Density-matrix bounds for triplet ZnGe as its bond stretches, (6e, 8o)

The bond length is set to r = 2.1, 2.44, 2.9, 3.5, 4.1, 4.9 and 6.1 Å. At each point H is the Coulomb Hamiltonian of 6 electrons in the 8 natural orbitals of a ³A₂ CASSCF/cc-pVDZ solution, with 28 inner orbitals (14 a₁, 2 a₂, 6 b₁, 6 b₂) kept full. This finite model is defined by its integrals in double precision, and its lower bounds say nothing about the continuum.

Orbitals at 2.44 Å (C2v labels; main atomic weights; outer means beyond the valence shells):
1 (a₁): σ; Ge 4s 81%, Zn 4s 15%
2 (a₁): σ; Zn 4s 55%, Ge 4p 28%
3 (b₁), 4 (b₂): Ge 4pπ
5 (a₁): nonbonding σ; Ge 4p 54%, Zn 4p 22%
6 (b₁), 7 (b₂): Zn 4pπ
8 (a₁): partly outer σ

E(r) is H's lowest triplet eigenvalue, in millihartree (mEh) from −3853.133 hartree. The correlation energy will mean its depth below Φ, the high-spin determinant of these orbitals with most weight in that state. How do the lower bounds hold up along this path, and what do they prove about its shape?

Energy bounds are rounded outwards (lower ones down, upper ones up). The gaps and percentages that follow come from the printed numbers, and are rounded up where marked ≤.

⟨H⟩ is linear in the one- and two-electron density matrices (the moments), so its minimum under conditions that every state obeys is a lower bound, here certified in interval arithmetic. The minimizing moments are called the optimum. With annihilators a, occupations n = a†a and their total N, ⟨B†B⟩ ≥ 0 for any linear combination B of monomials aa (D), a†a† (Q) or a†a (G). For aaa (T1) or a†aa (T2), the three-electron terms cancel in ⟨B†B + BB†⟩ ≥ 0. With S_z = S = 1, the sum rules are ⟨X(N↑ − 4)⟩ = ⟨X(N↓ − 2)⟩ = ⟨XS₊⟩ = 0 for X = 1 or a†a.

Full CI gives the trial state Ψ (³A₂), which is numerically exact, so the gaps below are the lower bounds' own slack.
r | natural occupations | weight of Φ | correlation energy | E ≤
2.1 Å | 1.97 1.84 0.99 0.99 0.14 0.02 0.02 0.01 | 0.89 | 63.8 | −32.826
2.44 Å | 1.97 1.84 0.99 0.99 0.14 0.02 0.02 0.02 | 0.88 | 61.1 | −61.281
2.9 Å | 1.97 1.86 1.00 1.00 0.10 0.03 0.03 0.02 | 0.90 | 51.4 | −56.390
3.5 Å | 1.97 1.88 1.00 1.00 0.06 0.04 0.04 0.03 | 0.92 | 45.2 | −48.849
4.1 Å | 1.97 1.88 1.00 1.00 0.05 0.04 0.04 0.03 | 0.92 | 44.8 | −46.926
4.9 Å | 1.97 1.88 1.00 1.00 0.04 0.04 0.04 0.03 | 0.92 | 44.7 | −46.259
6.1 Å | 1.97 1.88 1.00 1.00 0.04 0.04 0.04 0.03 | 0.92 | 44.6 | −46.046

Lower bounds, with each gap as a share of the correlation energy:
r | DQ | DQG | DQG+T1 | DQG+T1+T2
2.1 Å | −236 (318%) | −42.50 (15%) | −38.97 (9.6%) | −33.149 (0.51%)
2.44 Å | −275 (350%) | −71.69 (17%) | −67.91 (11%) | −61.649 (0.60%)
2.9 Å | −314 (501%) | −65.62 (18%) | −62.37 (12%) | −56.733 (0.67%)
3.5 Å | −378 (728%) | −51.97 (6.9%) | −50.712 (4.1%) | −48.922 (0.16%)
4.1 Å | −424 (842%) | −47.624 (1.6%) | −47.358 (0.96%) | −46.941 (0.033%)
4.9 Å | −481 (973%) | −46.368 (0.24%) | −46.329 (0.16%) | −46.262 (0.0067%)
6.1 Å | −556 (1143%) | −46.065 (0.043%) | −46.060 (0.031%) | −46.047 (≤ 0.0023%)
mean seconds | 0.3 | 0.5 | 0.9 | 7.0

Next is the DQG optimum, uncertified. An eigenvalue is the least value of a condition's mean square over B with coefficients of norm 1 (– if above −10⁻⁵).
r | DQG gap | largest difference from Ψ's occupations | T1 eigenvalue | T2 eigenvalue | gap closed by T1
2.1 Å | 9.674 | 0.032 | −0.0099 | −0.019 | 36%
2.44 Å | 10.409 | 0.046 | −0.0096 | −0.021 | 36%
2.9 Å | 9.23 | 0.053 | −0.0099 | −0.021 | 35%
3.5 Å | 3.121 | 0.016 | −0.0071 | −0.014 | 40%
4.1 Å | 0.698 | 0.0026 | −0.0028 | −0.0077 | 38%
4.9 Å | 0.109 | 0.0004 | −0.0051 | −0.013 | 36%
6.1 Å | 0.019 | 0.0001 | −0.0099 | −0.019 | 26%

At 2.44 Å, where the DQG gap is largest in mEh, Ψ has the leading weights |22110000⟩ 0.882, |20112000⟩ 0.048, |21111000⟩ 0.019 (digits are occupations of that point's natural orbitals, in order). The DQG optimum violates T1, for example on orbitals 1 [σ], 4 [Ge 4pπ] and 7 [Zn 4pπ]. For B = a₇↑a₄↑a₁↓ (braces are anticommutators), {B†, B} = n₁↓n₄↑n₇↑ + (1−n₁↓)(1−n₄↑)(1−n₇↑) = 1 − n₁↓ − n₄↑ − n₇↑ + n₁↓n₄↑ + n₁↓n₇↑ + n₄↑n₇↑ has the mean 0.006 in Ψ, but −0.004 in that optimum. Alone, this inequality gives E ≥ −71.67, closing 0.2% of the gap.

That optimum also violates T2, for example on orbitals 1, 2 [σ] and 5 [nonbonding σ]. For B = a†₁↓a₅↑a₂↑, {B†, B} = (1−n₁↓)n₂↑n₅↑ + n₁↓(1−n₂↑)(1−n₅↑) = n₁↓ − n₁↓n₂↑ − n₁↓n₅↑ + n₂↑n₅↑ has the mean 0.012 in Ψ, but −0.004 in that optimum. Alone, this inequality gives E ≥ −71.67, closing 0.2% of the gap.

One point's lower bound and another's upper bound enclose E(6.1 Å) − E(2.44 Å), which the trial energies put at 15.235.
conditions | at least | at most | width over that
DQG | −46.065 − (−61.281) = 15.216 | −46.046 − (−71.69) = 25.644 | 68%
DQG+T1 | −46.060 − (−61.281) = 15.221 | −46.046 − (−67.91) = 21.864 | 44%
DQG+T1+T2 | −46.047 − (−61.281) = 15.234 | −46.046 − (−61.649) = 15.603 | 2.4%
DQG+T1+T2 proves that 2.44 Å is the lowest of these points in this orbital space, whereas DQG+T1 cannot rule out 2.9 Å.